Three lower bounds compared for a quadratic-plus-quartic potential in five dimensions

(a) A particle in five dimensions has H = −∇² + V with V = r⁴ + 9r² (ħ²/2m = 1). E₀ is its lowest energy with angular momentum ℓ = 2. Bound E₀ by a solvable potential, by a factorization and by Temple's inequality.
(b) As in (a), with V = 2r⁴ + 9r².

Bounds are rounded outwards (lower ones down, upper ones up), and energy variances are rounded up. Gaps, percentages and ratios of misses come from the rounded numbers as printed.

(a) Writing ψ = r²Yf(r), with Y a spherical harmonic, makes f a radial function in 9 dimensions, with ∇²f = f″ + 8f′/r and weight r⁸.

The harmonic potential V₀ = 289r²/25 has levels eₙ = (17/5)(4n + 9). Since
  V − V₀ + 41/25 = r⁴ − 64r²/25 + 41/25 = (r² − 32/25)² + 1/625 ≥ 0
min–max gives E₀ ≥ 153/5 − 41/25 = 724/25.

For real W(r), integrating ‖f′ + Wf‖² by parts gives H = A†A + U, with A = d/dr + W and U = V + div W − W², where div W = W′ + 8W/r (it is enough to treat f that vanish near r = 0). As A†A ≥ 0, E₀ ≥ inf U, and a number lies under U if the difference can be written with no negative term. With W = br² + ar, U = (1 − b²)r⁴ − 2abr³ + (9 − a²)r² + 10br + 9a, and inf U is largest near a = 3.24 and b = 0.174. For W = r²/6 + 13r/4,
  div W = 5r/3 + 117/4 and W² = r⁴/36 + 13r³/12 + 169r²/16
  U = 35r⁴/36 − 13r³/12 − 25r²/16 + 5r/3 + 117/4
  U − 233/8 = 35r⁴/36 − 13r³/12 − 25r²/16 + 5r/3 + 1/8 = r(r − 6/5)²(35r/36 + 5/4) + (3/80)(r − 16/9)² + 7/1080 ≥ 0
so E₀ ≥ 233/8 = 29.125.

Let E₁ be the next level in this sector. The harmonic potential V₀ = 49r²/4 has levels eₙ = (7/2)(4n + 9). Since
  V − V₀ + 8/3 = r⁴ − 13r²/4 + 8/3 = (r² − 13/8)² + 5/192 ≥ 0
min–max gives E₁ ≥ 91/2 − 8/3 = 257/6. If E₁ ≥ ρ, then (H − E₀)(H − ρ) ≥ 0, so a state of mean energy η < ρ and variance σ² gives Temple's bounds η − σ²/(ρ − η) ≤ E₀ ≤ η.

For f = φ = e^(−7r²/4), (H − 63/2)f = (r⁴ − 13r²/4)φ. Averaging over the normalized φ², ⟨rⁿ⁺²⟩/⟨rⁿ⟩ = (n + 9)/7, so ⟨r²⟩ = 9/7, ⟨r⁴⟩ = 99/49, ⟨r⁶⟩ = 1287/343 and ⟨r⁸⟩ = 19305/2401. Then
  (f, (H − 63/2)f) = ⟨r⁴ − 13r²/4⟩ = 99/49 − 117/28 = −423/196
  ‖(H − 63/2)f‖² = ⟨r⁸ − 13r⁶/2 + 169r⁴/16⟩ = 19305/2401 − 16731/686 + 16731/784 = 191763/38416
so η = 63/2 − 423/196 = 5751/196 and σ² = 191763/38416 − (423/196)² < 0.335. Thus E₀ ≥ 5751/196 − 0.335/(257/6 − 5751/196) > 29.3170.

So 29.3170 ≤ E₀ ≤ 29.3419, a gap of 0.085% of the height above the bottom of the well. Numerically (uncertified) E₀ ≈ 29.33055. On the same scale the lower bounds 28.9600, 29.1250 and 29.3170 miss it by 1.3%, 0.70% and 0.046%, and the upper by 0.039%. Here Temple's inequality comes 0.20555/0.01355 ≈ 15 times closer than the factorization.

(b) The harmonic potential V₀ = 121r²/9 has levels eₙ = (11/3)(4n + 9). Since
  V − V₀ + 200/81 = 2r⁴ − 40r²/9 + 200/81 = 2(r² − 10/9)² ≥ 0
min–max gives E₀ ≥ 33 − 200/81 = 2473/81.

With W = br² + ar, U = (2 − b²)r⁴ − 2abr³ + (9 − a²)r² + 10br + 9a, and inf U is largest near a = 3.43 and b = 0.304. For W = 3r²/10 + 69r/20,
  div W = 3r + 621/20 and W² = 9r⁴/100 + 207r³/100 + 4761r²/400
  U = 191r⁴/100 − 207r³/100 − 1161r²/400 + 3r + 621/20
  U − 154/5 = r(r − 7/6)²(191r/100 + 179/75) + (1/15)(r − 15/8)² + r/675 + 1/64 ≥ 0
so E₀ ≥ 154/5 = 30.8.

The harmonic potential V₀ = 16r² has levels eₙ = 4(4n + 9). Since
  V − V₀ + 49/8 = 2r⁴ − 7r² + 49/8 = 2(r² − 7/4)² ≥ 0
min–max gives E₁ ≥ 52 − 49/8 = 367/8.

For f = φ = e^(−15r²/8), (H − 135/4)f = (2r⁴ − 81r²/16)φ. Averaging over the normalized φ², ⟨rⁿ⁺²⟩/⟨rⁿ⟩ = 2(n + 9)/15, so ⟨r²⟩ = 6/5, ⟨r⁴⟩ = 44/25, ⟨r⁶⟩ = 1144/375 and ⟨r⁸⟩ = 2288/375. Then
  (f, (H − 135/4)f) = ⟨2r⁴ − 81r²/16⟩ = 88/25 − 243/40 = −511/200
  ‖(H − 135/4)f‖² = ⟨4r⁸ − 81r⁶/4 + 6561r⁴/256⟩ = 9152/375 − 7722/125 + 72171/1600 = 185669/24000
so η = 135/4 − 511/200 = 6239/200 and σ² = 185669/24000 − (511/200)² < 1.21. Thus E₀ ≥ 6239/200 − 1.21/(367/8 − 6239/200) > 31.112.

So 31.112 ≤ E₀ ≤ 31.195, a gap of 0.27% of the height above the bottom of the well. Numerically (uncertified) E₀ ≈ 31.1575. On the same scale the lower bounds 30.530, 30.800 and 31.112 miss it by 2.0%, 1.1% and 0.15%, and the upper by 0.12%. Here Temple's inequality comes 0.3575/0.0455 ≈ 7.9 times closer than the factorization.